A ring of 14 squares around 1/4 of a flux quantum

A B C D E
F ○ ○ G ·
H I ○ J ·
K L M N ·

A flux f = 1/4 threads the hole ○, and the lettered unit squares are field-free, with Neumann walls. Bound the lowest eigenvalue λ₁ of the continuum magnetic Laplacian.

Bounds, including those on the difference between two levels, are rounded outwards (lower ones down, upper ones up). Gaps and that difference come from the printed bounds.

For an upper bound, let ψ have constant modulus, and let its phase change only across the strips from the hole to the outside: B, C, F, G, J and M of length 1; HI and IL of length 2. They cross at right angles in I, and add like resistors, to Σ1/length = 7, so λ₁ ≤ (π/2)²/(14×7) ≤ 0.0252.

From below, split ψ into its means on the squares and a remainder, which costs at least π². That gives 1/λ₁ ≤ 1/a + 1/π², where a is the lowest level of the squares' graph Laplacian, with the phase π/2 on LM. Less 0.0159, that matrix has these Gaussian pivots:

square | neighbours | diagonal | pivot
A | B F | 1.9841 | 1.984
B | A C | 1.9841 | 1.480
C | B D | 1.9841 | 1.308
D | C E G | 2.9841 | 2.220
E | D | 0.9841 | 0.534
F | A H | 1.9841 | 1.164
G | D J | 1.9841 | 1.113
H | F I K | 2.9841 | 2.094
I | H L | 1.9841 | 1.506
J | G N | 1.9841 | 1.068
K | H L | 1.9841 | 1.345
L | I K M | 2.9841 | 1.017
M | L N | 1.9841 | 1.001
N | J M | 1.9841 | 0.00044

All 14 are positive, so a > 0.0159 and λ₁ ≥ 0.0158. On Crouzeix–Raviart triangles of diameter h:

h | edges | Liu's bound | linear Ritz | gap/Ritz | time
1 | 97 | 0.0175 | 0.0215 | 19% | 20 ms
1/2 | 362 | 0.0184 | 0.0200 | 8.0% | 30 ms
1/4 | 1396 | 0.01886 | 0.01948 | 3.2% | 40 ms
1/8 | 5480 | 0.01903 | 0.01929 | 1.3% | 0.2 s

Given Liu's bound on a higher level, Lehmann–Goerisch with quartic elements encloses two.

f | graph bound | given | λ₁ | λ₂ | strips' bound
1/12 | 0.00176 | λ₃ ≥ 0.392 | 0.002139 to 0.002141 | 0.2225 to 0.2226 | π²/3528 ≤ 0.00280
1/6 | 0.00709 | λ₃ ≥ 0.427 | 0.008543 to 0.008544 | 0.1951 to 0.1952 | π²/882 ≤ 0.0112
1/4 | 0.0158 | λ₃ ≥ 0.469 | 0.01915 to 0.01916 | 0.1633 to 0.1634 | π²/392 ≤ 0.0252
1/3 | 0.0280 | λ₃ ≥ 0.515 | 0.03386 to 0.03387 | 0.1318 to 0.1319 | 2π²/441 ≤ 0.0448
5/12 | 0.0434 | λ₃ ≥ 0.558 | 0.05236 to 0.05237 | 0.1028 to 0.1029 | 25π²/3528 ≤ 0.0700
1/2 | 0.0582 | λ₃ ≥ 0.581 | 0.06974 to 0.06975 | 0.08191 to 0.08192 | π²/98 ≤ 0.101

At f = 1/2 they avoid crossing by 0.0121 to 0.0122, and the lower quartic state has these probabilities, in percent and uncertified:

 6.5  3.2  0.6  0.1  0.2
 9.9    ○    ○  1.2    ·
13.3 13.9    ○  4.3    ·
14.6 13.7 10.8  7.7    ·